Is there a complete gap above band 1 of a centred rectangular lattice with plane group cm?

An atom in the infinite continuum has H = −∇² + V with

V = −2 cos x cos y + sin 2y.

The coordinates are the phases bᵢ·r of the conventional cell's reciprocal basis, so ∇² = ∂x² + 1.5∂y², with energies in units of ħ²b₁²/2m. Reciprocal vectors G = (h, j) have integer entries with h + j even, and |G|² = h² + 1.5j². Bound Δ = min E₂(k) − max E₁(k), over the whole Brillouin zone of the primitive cell.

Bounds are rounded outwards (lower ones down, upper ones up), and squared distances are rounded up. Percentages and bounds on Δ come from the printed numbers, unless marked “before rounding” or “by slope”.

Term by term V ≥ −(2×1 + 1×1) = −3, and subdividing the cell proves V ≥ v = −2.6. Treated as separate oscillators (uncertified), the wells give Δ ≈ 1.9.

well at (in units of π) | per primitive cell | V | curvatures κ | quanta √(2κ) | lowest level
(0, 11/6) | 1 | −2.60 | 1.73, 7.79 | 1.86, 3.95 | 0.31

Symmetry and time reversal leave 1/4 of the zone, a quadrilateral with corners Γ = (0, 0), (1, 0), (1, 1/6) and (0, 5/6), where |k|² ≤ 25/24. Plane waves up to a cutoff give upper bounds. On the rest H(k) ≥ d(G) = (|G| − |k|max)² − 2.6. If every d exceeds 1.9, subtracting Σ V|G⟩⟨G|V/(d − 1.9) over them (Schur) gives a lower matrix, whose levels below 1.9 are lower bounds at every k. Where a coarse search puts the edges, the two matrices give:

G² up to | waves | least d | E₁ at (1, 0) | E₂ at (1/2, 1/2)
6 | 9 | (√10 − 1.02)² − 2.6 ≈ 2.0 | [−8.464, 0.061] | [−4.072, 0.832]
16 | 23 | (√22 − 1.02)² − 2.6 ≈ 10.9 | [−0.0236, −0.0222] | [0.78213, 0.78309]
38.5 | 51 | (√40 − 1.02)² − 2.6 ≈ 25.5 | [−0.022937, −0.022935] | [0.782494, 0.782496]

With 51 waves, the symmetry points and corners show that Δ ≤ 0.783 + 0.023 = 0.806:

k | levels for V = 0 | E₁ | E₂
Γ | 0, 5/2 (×4) | [−0.471, −0.470] | [1.798, 1.799]
(1/2, 1/2) | 5/8 (×2) | [−0.231, −0.230] | [0.782, 0.783]
(1, 0) | 1 (×2) | [−0.023, −0.022] | [0.804, 0.805]
(1, 1/6) | 25/24 (×3) | [−0.054, −0.053] | [0.842, 0.843]

In between, use that H(k) − |k|² is affine in k. Cut the domain into six cells and freeze the lowest state of each centre. Its energy is at least E₁ and convex in k, so the corners prove E₁ ≤ 0.186, as the worst cell keeps the better bound that the same test gave on a larger cell, from which it was cut:

corners | top Ritz value there | bound kept from a larger cell
Γ, (1/2, 1/12), (1/2, 1/2) | −0.392, −0.273, −0.029 | –
Γ, (1/2, 1/2), (0, 5/12) | −0.388, −0.032, −0.295 | –
Γ, (1, 0), (1/2, 1/12) | −0.368, 0.282, −0.287 | 0.186 on Γ, (1, 0), (1, 1/6)
(0, 5/12), (1/2, 1/2), (0, 5/6) | −0.223, −0.135, 0.080 | –
(1/2, 1/12), (1, 0), (1, 1/6) | −0.129, 0.055, 0.037 | –
(1/2, 1/12), (1, 1/6), (1/2, 1/2) | −0.179, 0.106, −0.154 | –

For E₂, cut the domain afresh, and in each cell add to the lower matrix a large multiple of the projector on the centre's lowest state. That has rank one, so the least eigenvalue μ is still at most E₂. For any point c, μ − |k − c|² is concave in k, so its least value at the corners bounds the whole cell. With rounded entries this gives E₂ ≥ 0.620, as the worst cell keeps the better bound that the same test gave on a larger cell, from which it was cut:

corners | μ there | c | squared distance to c | least difference | bound kept from a larger cell
Γ, (1/2, 1/12), (1/4, 1/4) | 1.781, 1.066, 1.178 | (1/2, 1/12) | 0.261, 0, 0.105 | 1.066 | –
Γ, (1/2, 1/2), (0, 5/12) | 1.785, 0.595, 1.245 | (1/2, 1/2) | 0.625, 0, 0.261 | 0.595 | 0.620 on Γ, (1/2, 1/2), (0, 5/6)
Γ, (1, 0), (1, 1/6) | 1.589, 0.630, 0.643 | (0.98, 0.06) | 0.966, 0.006, 0.018 | 0.623 | –
(0, 5/12), (1/2, 1/2), (0, 5/6) | 1.208, 0.723, 0.817 | (0.31, 0.63) | 0.165, 0.062, 0.159 | 0.658 | –
(1/4, 1/4), (1/2, 1/12), (1/2, 1/2) | 1.163, 1.080, 0.682 | (1/2, 1/2) | 0.157, 0.261, 0 | 0.682 | –
(1/2, 1/12), (1, 1/6), (1/2, 1/2) | 1.004, 0.697, 0.766 | (0.79, 0.31) | 0.162, 0.075, 0.139 | 0.622 | –

Conversely, E₁ ≥ −0.0229370 at (1, 0) and E₂ ≤ 0.7824956 at (1/2, 1/2), so Δ ≤ 0.8054326. The slack is the distance to that, as a share of its size. Now bisect the worst cell repeatedly, each half keeping its parent's bound if that is better. Here the corner values and distances aren't rounded. For comparison, the last column uses only that √(E + 2.6) has slope at most 1 in k, with at least as many cells.

cells | max E₁ ≤ | min E₂ ≥ | Δ ≥ | slack | time | Δ ≥, by slope
2 + 2 | 0.325 | 0.243 | −0.082 | 110% | 19 ms | −3.531
6 + 6 | 0.186 | 0.620 | 0.434 | 46% | 77 ms | −2.048
24 + 24 | −0.008 | 0.750 | 0.758 | 5.9% | 0.3 s | −0.343
100 + 100 | −0.0229358 | 0.7824936 | 0.8054294 | 0.00040% | 1.3 s | 0.389

So 0.8054294 ≤ Δ ≤ 0.8054326, and the gap is complete. Before rounding, the cutoff's uncertainty in the two levels behind the upper bound makes up 55% of this interval. Discarding the cells whose bounds rule them out puts the maximum within 0.0032 of (1, 0) and the minimum within 0.004 of (1/2, 1/2), up to symmetry, so the gap is indirect. The oscillator estimate is about 2.4 times the gap.

The same proof at other depths gives:

V scaled by | max E₁ | min E₂ | Δ
0.25 | [0.880, 0.882] | [0.726, 0.728] | [−0.156, −0.152]
0.5 | [0.623, 0.624] | [0.785, 0.786] | [0.161, 0.163]
0.75 | [0.314, 0.315] | [0.803, 0.804] | [0.488, 0.490]
1 | [−0.0229370, −0.0229358] | [0.7824936, 0.7824956] | [0.8054294, 0.8054326]

The gap opens between 0.25 and 0.5 times this depth.